Closed-walk bounds for the Γ-matrix Kitaev model on a planar tiling (3².4²; 3.4⁴; 4⁴), K = (1, 1, 1, 1)

Spins 3/2, each with five anticommuting Hermitian matrices Γ that square to 1, sit on an infinite planar tiling with the polygons (3².4²; 3.4⁴; 4⁴) around its vertices. Its 2D cell has ten sites (A1 to A4, B1 to B4, C1, C2), and C1(0,1) is C1 shifted by (0,1) cells. Each cell's 22 bonds form four symmetry classes:
class 1, K₁ = 1: B1–B2, B3–B4 (making dimers)
class 2, K₂ = 1: A1–C1, A1–C2, A2–C1(0,1), A2–C2, A3–C1, A3–C2(−1,0), A4–C1(1,1), A4–C2 (making a connected net)
class 3, K₃ = 1: A1–B1, A2–B3, A3–B4(−1,−1), A4–B2(1,0) (making dimers)
class 4, K₄ = 1: A1–B3(0,−1), A1–B4(0,−1), A2–B1, A2–B2, A3–B1, A3–B2, A4–B3, A4–B4 (making squares)
A site uses a different Γ for each of its bonds in H = Σ K ΓᵢΓⱼ. Bound the ground-state energy per site, e, without assuming a flux sector.

Bounds are rounded outwards (lower ones down, upper ones up), and any percentage after “over” down. Gaps come from the printed bounds.

Kitaev's mapping turns H into free Majorana fermions with conserved bond signs uᵢⱼ = −uⱼᵢ = ±1. For the best signs, e = −⟨|ε|⟩/2, averaged over the eigenvalues ε of Mᵢⱼ = iKuᵢⱼ. Row sums show |ε| ≤ 5. The moments μₙ = ⟨εⁿ⟩ count closed walks, and odd loops cancel against their reverses. Let w₁, w₂, w₃, w₄, w₅, w₆ be the mean product of iu around these loops, from −1 (π flux) to 1:
w₁: A1–B1–A3–C1, eight squares a cell
w₂: A2–B1–A3–B2, two squares a cell
w₃: A1–B1–A2–B3–A4–C2, eight hexagons a cell
w₄: A1–B1–A2–B2–A3–C1, eight hexagons a cell
w₅: A1–C1–A3–B2–A2–C2, four hexagons a cell
w₆: A1–C1–A3–B1–A2–C2, four hexagons a cell
With ΣK² = 5 at A1, 4 at B1 and 4 at C1,
  μ₂ = 22/5
  μ₄ = 174/5 + (32/5)w₁ + (8/5)w₂
  μ₆ = 1624/5 + (672/5)w₁ + (156/5)w₂ + (48/5)w₃ + (48/5)w₄ + (24/5)w₅ + (24/5)w₆
  μ₈ = 16502/5 + (10816/5)w₁ + (2384/5)w₂ + (1408/5)w₃ + (1344/5)w₄ + (672/5)w₅ + (704/5)w₆ + (1056/5)v
where −1 ≤ v ≤ 1 averages the 108 further loops a cell that 8 steps can trace.

Cauchy–Schwarz gives e ≥ −√μ₂/2 ≥ −1.0489. An even polynomial that touches t = |ε| from above at 3/2 and 3 uses more:
  8019 + 6075t² − 432t⁴ + 16t⁶ − 13122t = (2t − 3)²(t − 3)²(99 + 36t + 4t²) ≥ 0.
Averaging gives 13122⟨|ε|⟩ ≤ 124561/5 − (3072/5)w₁ − 192w₂ + (768/5)w₃ + (768/5)w₄ + (384/5)w₅ + (384/5)w₆, which is at most 130897/5, at w₁ = −1, w₂ = −1, w₃ = 1, w₄ = 1, w₅ = 1 and w₆ = 1. So e ≥ −130897/131220 > −0.9976.

For a trial sector, take u = 1 along each bond as listed, but −1 on A1–C1, A3–C2(−1,0), A4–C1(1,1), A2–B1 and A4–B3, repeated in every cell. Then w₁ = −1, w₂ = −1, w₃ = 1, w₄ = 1, w₅ = −1 and w₆ = 1, and this sector has μ₄ = 134/5 and μ₆ = 892/5. Hölder's inequality gives e ≤ −√(μ₂³/μ₄)/2 ≤ −0.8914, and polynomials under |ε| of degree 8 and 60 give −0.9380 and −0.9687. An uncertified band sum is −0.9687.

Any even polynomial above |ε| on [0, 5] bounds e from below once every loop is given its worst flux. A linear program picks one of each degree, and Sturm's theorem checks it. The last two columns describe the uncertified optimum, and like the gap they use the loop relations.
degree | loop types | e ≥ | with loop relations | relative gap to −0.9687 | touches at t | w₁, w₂, w₃, w₄
2 | 0 | −1.0489 | −1.0489 | 8.3% | 2.1 | –
4 | 2 | −1.0307 | −1.0307 | 6.4% | 2.0, 5.0 | −1, −1
6 | 6 | −0.9956 | −0.9851 | 1.7% | 1.3, 2.7 | −0.91, −0.91, 1, 1
8 | 23 | −0.9956 | −0.9821 | 1.4% | 1.1, 2.6, 5.0 | −1, −1, 1, 1
10 | 107 | −0.9956 | −0.9755 | 0.70% | 0.9, 2.4, 3.1 | −0.97, −0.97, 1, 1
Loops of types 1 and 4 merge into one of type 5, whose sign is their product. That relation requires −w₁ + w₄ + w₅ ≤ 1. Without the relations, the optimum at degree 6 has w₁ = −1, w₄ = 1 and w₅ = 1, which makes the left side 3.

The best lower bound is the table's entry for degree 10 with loop relations, from a separate polynomial that isn't printed. So −0.9755 ≤ e ≤ −0.9687. At degree 10 with the loop relations, w₁ ≥ −0.73 would force e ≥ −0.9686, so over 86% of those squares have π flux; and w₂ ≥ −0.39 would force e ≥ −0.9685, so over 69% of those squares have π flux; and w₃ ≤ 0.57 would force e ≥ −0.9686, so over 78% of those hexagons have zero flux. Only w₁, w₂ and w₃ were tested in this way.